Nine impenetrable particles of unequal masses

Point particles of masses 1, 6, 4, 3, 1, 1, 2, 4 and 4 keep that order in a hard box of length 1. H = −Σ(1/mᵢ)∂ᵢ², and ψ vanishes at every contact, so this is a billiard in a 9-simplex. Bound its ground energy E, in units of π².

Bounds are rounded outwards (lower ones down, upper ones up). Percentages come from the printed bounds.

Equal masses m are free fermions with E = 285/m, and adding mass lowers E, so 95/2 ≤ E ≤ 285.

Let s₀, …, s₉ be the gaps. Their product φ is positive, and its local energy Hφ/φ, whose minimum is a lower bound (Barta), is 2/(s₀s₁) + 1/(3s₁s₂) + 1/(2s₂s₃) + 2/(3s₃s₄) + 2/(s₄s₅) + 2/(s₅s₆) + 1/(s₆s₇) + 1/(2s₇s₈) + 1/(2s₈s₉). Apply AM–GM with the weights (8, 2, 4, 3, 6, 6, 4, 3, 5)/41. The resulting monomial is least at s = (8, 10, 6, 7, 9, 12, 10, 7, 8, 5)/82, so π²E ≥ 8×41³/(5⁵·6¹⁸·7¹⁴·8²⁸·9¹²·10²⁰·12¹⁷·16⁴·20⁵)^(1/41), or E ≥ 83.99.

Dropping the kinetic energy of every (k + 1)-th particle turns it into a wall that may stand anywhere. A block between walls costs e/length², and by Hölder the blocks together cost at least (Σ∛e)³. Unequal blocks are triangles and tetrahedra, certified by finite elements. Their e and all cube roots are rounded down.

k | frozen particles | blocks' masses and e | cost
1 | 1, 3, 5, 7, 9 | (6) 1/6; (3) 1/3; (1) 1; (4) 1/4 | (0.550 + 0.693 + 1 + 0.629)³ ≥ 23.68
1 | 2, 4, 6, 8 | (1) 1; (4) 1/4; (1) 1; (2) 1/2; (4) 1/4 | (1 + 0.629 + 1 + 0.793 + 0.629)³ ≥ 66.47
2 | 1, 4, 7 | (6, 4) 1.031; (1, 1) 5; (4, 4) 5/4 | (1.010 + 1.709 + 1.077)³ ≥ 54.69
2 | 2, 5, 8 | (1) 1; (4, 3) 1.450; (1, 2) 3.643; (4) 1/4 | (1 + 1.131 + 1.538 + 0.629)³ ≥ 79.39
2 | 3, 6, 9 | (1, 6) 2.475; (3, 1) 3.111; (2, 4) 1.821 | (1.352 + 1.459 + 1.221)³ ≥ 65.54
3 | 1, 5, 9 | (6, 4, 3) 3.419; (1, 2, 4) 7.518 | (1.506 + 1.958)³ ≥ 41.56
3 | 2, 6 | (1) 1; (4, 3, 1) 6.752; (2, 4, 4) 4.581 | (1 + 1.890 + 1.660)³ ≥ 94.19
3 | 3, 7 | (1, 6) 2.475; (3, 1, 1) 10.12; (4, 4) 5/4 | (1.352 + 2.163 + 1.077)³ ≥ 96.82
3 | 4, 8 | (1, 6, 4) 5.857; (1, 1, 2) 11.25; (4) 1/4 | (1.802 + 2.240 + 0.629)³ ≥ 101.9

Each particle moves in k of its k + 1 rows, so E ≥ 23.68 + 66.47 ≥ 90.15, E ≥ (54.69 + 79.39 + 65.54)/2 ≥ 99.81 and E ≥ (41.56 + 94.19 + 96.82 + 101.9)/3 ≥ 111.4. From above, try Πsᵃ, with a power a for each gap.

gap | adjacent Σ1/m | a | Σ(1/m)/(2a − 1) | mean s
s₀ | 1 | 3/2 | 1/2 | 4/40 = 0.100
s₁ | 1 + 1/6 = 7/6 | 7/4 | 7/15 | 4.5/40 = 0.113
s₂ | 1/6 + 1/4 = 5/12 | 5/4 | 5/18 | 3.5/40 = 0.088
s₃ | 1/4 + 1/3 = 7/12 | 5/4 | 7/18 | 3.5/40 = 0.088
s₄ | 1/3 + 1 = 4/3 | 7/4 | 8/15 | 4.5/40 = 0.113
s₅ | 1 + 1 = 2 | 2 | 2/3 | 5/40 = 0.125
s₆ | 1 + 1/2 = 3/2 | 7/4 | 3/5 | 4.5/40 = 0.113
s₇ | 1/2 + 1/4 = 3/4 | 3/2 | 3/8 | 4/40 = 0.100
s₈ | 1/4 + 1/4 = 1/2 | 5/4 | 1/3 | 3.5/40 = 0.088
s₉ | 1/4 | 1 | 1/4 | 3/40 = 0.075

With Σ(2a + 1) = 40 and the fourth column's sum, Dirichlet's integral gives π²E ≤ 39×38×(527/120)/4. A polynomial factor improves on it:

degree | terms | E ≤ | excess over 111.4 | time
0 | 1 | 164.9 | 48% | 7 ms
1 | 10 | 162.6 | 46% | 7 ms
2 | 55 | 150.1 | 35% | 10 ms
3 | 220 | 146.0 | 31% | 80 ms

So 111.4 ≤ E ≤ 146.0, where the lower bound is that of k = 3. The last trial state has the mean gaps (0.101, 0.109, 0.080, 0.088, 0.117, 0.135, 0.121, 0.097, 0.084, 0.068).